Weighted Anderson clusters for the spin-(½, 1, ½) Heisenberg ladder with decorated rungs

Each cell n ∈ ℤ has spins aₙ, bₙ and cₙ of lengths ½, 1 and ½ (ħ = 1), and

H = Σₙ [−aₙ·aₙ₊₁ − cₙ·cₙ₊₁ + aₙ·bₙ + bₙ·cₙ].

Bound the ground-state energy per cell, e, by sharing each coupling among its copies in a finite cluster, equally and then optimally.

Gaps and percentage ranges come from the printed, rounded bounds, and the ranges are rounded outwards (lower ends down, upper ends up).

If the translates of K add up to H, then e is at least K's lowest level. All bounds are verified and rounded outwards. On the consecutive sites c₁, a₂, b₂, c₂, a₃ (written c₁…a₃), equal shares give

K = −a₂·a₃ − c₁·c₂ + a₂·b₂ + b₂·c₂.

The sectors of K begin at −2.118 for total spin 0 (3 multiplets), −2.235 for 1 (6), −1.323 for 2 (4) and 0.5 for 3 (1). The lowest is a root of 16λ⁴ + 16λ³ − 72λ² − 60λ + 5. So e ≥ −2.235.

On a₁…a₃, equal shares give

K = −(1/2) (a₁·a₂ + a₂·a₃) − c₁·c₂ + (1/2) (a₁·b₁ + a₂·b₂ + b₁·c₁ + b₂·c₂).

The sectors of K begin at −2.20701 for total spin ½ (19 multiplets), −1.857 for 3/2 (24), −1.325 for 5/2 (16), −0.481 for 7/2 (6) and 0.5 for 9/2 (1). So e ≥ −2.208.

The lowest multiplet has ⟨a₁·a₂⟩ = 0.144 and ⟨a₂·a₃⟩ = 0.177; ⟨a₁·b₁⟩ = −0.963 and ⟨a₂·b₂⟩ = −0.914; ⟨b₁·c₁⟩ = −0.931 and ⟨b₂·c₂⟩ = −0.926. To first order, moving part of a positive coupling to a copy with a higher mean, or of a negative coupling to a copy with a lower mean, raises the level. Optimizing and rounding gives

K = −0.5 a₁·a₂ − 0.5 a₂·a₃ − c₁·c₂ + 0.2 a₁·b₁ + 0.8 a₂·b₂ + 0.3 b₁·c₁ + 0.7 b₂·c₂.

The sectors of K begin at −2.198 for total spin ½, −1.992 for 3/2, −1.546 for 5/2, −0.839 for 7/2 and 0.5 for 9/2. So e ≥ −2.198.

Matrix-product states of bond dimension χ give e ≤ −2.034 (χ = 2), −2.090 (χ = 4), −2.145 (χ = 8) and −2.147 (χ = 16 to 48). For 9 of the 18 clusters tried, picked by their results, the table has the lower bound with equal shares, that level's total spin, and the bound with optimized shares. A gap is the distance to −2.147 as a fraction of |e| ≈ 2.147.

cluster | spins | states | equal shares | total spin | gap | optimized | gap | time
c₁…a₃ | 5 | 48 | −2.235 | 1 | 4.1% | −2.235 | 4.1% | 0.01 s
a₁…c₂ | 6 | 144 | −2.235 | 0 | 4.1% | −2.235 | 4.1% | 0.02 s
a₁…a₃ | 7 | 288 | −2.208 | ½ | 2.8% | −2.198 | 2.4% | 0.04 s
c₁…a₄ | 8 | 576 | −2.191 | 1 | 2.0% | −2.181 | 1.6% | 0.05 s
a₁…c₃ | 9 | 1728 | −2.197 | 0 | 2.3% | −2.174 | 1.3% | 0.2 s
a₁…a₄ | 10 | 3456 | −2.184 | ½ | 1.7% | −2.166 | 0.88% | 0.2 s
c₁…c₄ | 10 | 3456 | −2.184 | ½ | 1.7% | −2.166 | 0.88% | 0.2 s
b₁…b₄ | 10 | 5184 | −2.188 | 1 | 1.9% | −2.175 | 1.3% | 0.2 s
c₁…a₅ | 11 | 6912 | −2.175 | 1 | 1.3% | −2.162 | 0.70% | 0.3 s

So −2.162 ≤ e ≤ −2.147. The lower bound comes from the row c₁…a₅, whose shares are listed below. Optimized, a₁…c₃ already beats the −2.175 of eleven spins with equal shares. The cluster b₁…b₄, which cuts a₁·a₂, c₀·c₁, a₁·b₁ on the left and a₄·a₅, c₃·c₄, b₄·c₄ on the right, leaves an optimized gap of 0.028, which is 1.5 times the 0.019 of a₁…a₄, which cuts a₀·a₁, c₀·c₁ on the left and a₄·a₅, c₃·c₄, a₄·b₄ on the right. On a₁…c₃ optimizing gains 0.023. With the rest kept equal, reweighting aₙ·aₙ₊₁ and cₙ·cₙ₊₁ alone recovers under 0.1% of the unrounded gain; aₙ·bₙ and bₙ·cₙ alone, over 99.9%.

On c₁…a₅, the rounded shares below, listed from left to right, prove e ≥ −2.162. At the optimum, some state of the lowest level gives all copies of a term one mean. The means are uncertified.

term | copies' means at equal shares | new shares | common mean at the optimum | trial state
aₙ·aₙ₊₁ | 0.14, 0.14, 0.18 | −0.38, −0.48, −0.14 | 0.145 | 0.131
cₙ·cₙ₊₁ | 0.18, 0.14, 0.14 | −0.14, −0.48, −0.38 | 0.145 | 0.131
aₙ·bₙ | −0.96, −0.93, −0.91 | 0.15, 0.6, 0.25 | −0.935 | −0.943
bₙ·cₙ | −0.91, −0.93, −0.96 | 0.25, 0.6, 0.15 | −0.935 | −0.943

The classical energy is −1.5, so fluctuations deepen it by 43.1 to 44.2%. Linear spin-wave theory gives −1.9621, above [−2.162, −2.147].

With coupling J on aₙ·bₙ and bₙ·cₙ, the cluster a₁…a₃ has these rounded best shares. The upper bounds use χ ≤ 16.

J | equal-share bound | shares of aₙ·aₙ₊₁ | aₙ·bₙ | bₙ·cₙ | e ≥ | e ≤
0.25 | −0.881 | −0.62, −0.38 | 0.08, 0.17 | 0.08, 0.17 | −0.879 | −0.832
0.5 | −1.302 | −0.55, −0.45 | 0.1, 0.4 | 0.15, 0.35 | −1.296 | −1.236
1.5 | −3.156 | −0.5, −0.5 | 0.25, 1.25 | 0.25, 1.25 | −3.147 | −3.106
2 | −4.125 | −0.5, −0.5 | 0.25, 1.75 | 0.5, 1.5 | −4.116 | −4.083